Zero-point energy of ⁷Li¹⁹⁷Au from local energies

The ¹Σ⁺ state of ⁷Li¹⁹⁷Au, not rotating, is modelled in cm⁻¹ on the whole line by

H = −3.011 d²/dx² + V, V = 18340y² − 200y³ + 2200y⁴, y = 1 − e⁻ˣ < 1.

Here x = 1.1(r − 2.274) for a bond length r in Å, and the reduced mass 6.7747 u gives the kinetic coefficient K = 3.011. V was fitted to CCSD(T)/def2-TZVPP energies from 1.92 to 2.90 Å (rms error 4 cm⁻¹ about its unrounded minimum) and made to keep a single well outside that range; the rounded numbers define H.

Enclose the lowest eigenvalue E₀, and test the spectroscopic formulas for ⁷Li¹⁹⁷Au against it. All claims are about this model, not about experiment.

Bounds, including any figure marked "at least", are rounded outwards (lower ones down, upper ones up). Slacks and percentages come from the printed numbers.

Expanding, V = 18340(x² − 1.011x³ + 0.7196x⁴ + …). Perturbation theory then gives levels Y₀₀ + ωₑ(v + ½) − ωₑxₑ(v + ½)², with ωₑ = 2√(3.011·18340) = 469.98613, ωₑxₑ = 2.51914 and Dunham's constant Y₀₀ = 0.13947.

A Morse curve D(y − η)² has levels (2v + 1)√(KD)(1 − η) − K(v + ½)². With D = 18362 and η = 3.3×10⁻⁵, V minus that curve is about −2×10⁻⁵ + 1.212y − 22y² − 200y³ + 2200y⁴, which is at least −0.081 (lowest at y = −0.058). So

E₀ ≥ √(3.011·18362)·0.999967 − 3.011/4 − 0.081 ≥ 234.29.

For A = d/dx + W(y), H = K A†A + U with U = V − KW² + K(1 − y)dW/dy, so E₀ ≥ min U. A linear W repeats the Morse comparison. A term wy² in W would cancel the −200y³ at w ≈ −0.425, and keeps U bounded below for |w| < √(2200/3.011) = 27.0. Take

W = −0.5054 + 78.1y − 0.42y²,
U ≈ 234.39 + 0.01048y − 24.67y² − 2.466y³ + 2199y⁴.

U has minima 234.321 at y = −0.075 and 234.321 at y = 0.075, so E₀ ≥ 234.32. That removes 14% of the Morse bound's slack. It is still 0.18 under the best upper bound below, 234.5008012. In an uncertified grid solution the discarded K⟨A†A⟩ accounts for 0.00042 cm⁻¹, and the rest is the mean of U above the bound.

From above, take φ = exp(−77.69x − 78.2e⁻ˣ). Integrating by parts, 156.4⟨yⁿ⁺¹⟩ = (1.02 − n)⟨yⁿ⟩ + n⟨yⁿ⁻¹⟩, so ⟨y⟩ = 0.006522, ⟨y²⟩ = 0.00639469587, ⟨y³⟩ = 4.333×10⁻⁵ and ⟨y⁴⟩ = 0.000122112. The kinetic energy is 3.011·77.69/2, and

E₀ ≤ ⟨H⟩ ≈ 116.962295 + 117.278722 − 0.008666 + 0.268646, at most 234.50100.

The local energy Hφ/φ ≈ 234.677 + 4.709y − 72.99y² − 200y³ + 2200y⁴ has variance σ² = 0.37005. Also V ≥ 18400y² − 1, which puts E₁ above 698.3. Temple's inequality, E₀ ≥ ⟨H⟩ − σ²/(E₁ − ⟨H⟩), then lowers ⟨H⟩ by 0.37005/(698.3 − 234.50100) ≈ 0.000798, to E₀ ≥ 234.50019.

Now multiply φ by a polynomial F(y). Any positive ψ gives Barta's bound E₀ ≥ min Hψ/ψ, which is the factorization with W = −ψ′/ψ; a linear program chooses F for it. Temple's bound uses the F of lowest energy (Ritz's). Each slack is the distance below 234.5008012, relative to the anharmonic shift |E₀ − ωₑ/2| = 0.492.

degree ≤ | Barta | slack | Temple | slack | Ritz (upper) | time
0 | 233.85 | 132% | 234.50019 | 0.12% | 234.50100 | 100 ms
2 | 234.27 | 47% | 234.50025 | 0.11% | 234.50098 | 400 ms
4 | 234.33 | 35% | 234.5007922 | 0.0018% | 234.5008033 | 500 ms
6 | 234.4954 | 1.1% | 234.5008010 | 4.1×10⁻⁵% | 234.5008012 | 600 ms
8 | 234.50048 | 0.065% | 234.5008011 | 2.0×10⁻⁵% | 234.5008012 | 1.1 s

Barta's certificate for degree ≤ 4 is F = 1 − 0.00421y + 0.043y² + 0.188y³ + 0.05y⁴. Its local energy dips to 234.336 at y = −0.083 and 234.336 at y = 0.077, while φ has an rms width of 0.080 in y. Sturm's theorem shows that neither F nor (H − 234.33)(Fφ)/φ has a root with y ≤ 1.

Barta's bound passes Temple's for φ alone at degree 8. For ⁷Li¹⁹⁷Au the best enclosure is 234.5008011 ≤ E₀ ≤ 234.5008012 cm⁻¹. Hence ωₑ/2 = 234.993 is too high by at least 0.49, ωₑ/2 − ωₑxₑ/4 = 234.363 is too low by at least 0.13 and ωₑ/2 − ωₑxₑ/4 + Y₀₀ = 234.50275 is too high by at least 0.0019.

Gaps and ratios use the printed bounds unless stated. Intermediate decimals and uncertified values are each rounded from full precision. The final lower bound is the table's at degree 8, and the worked certificates are lower rungs.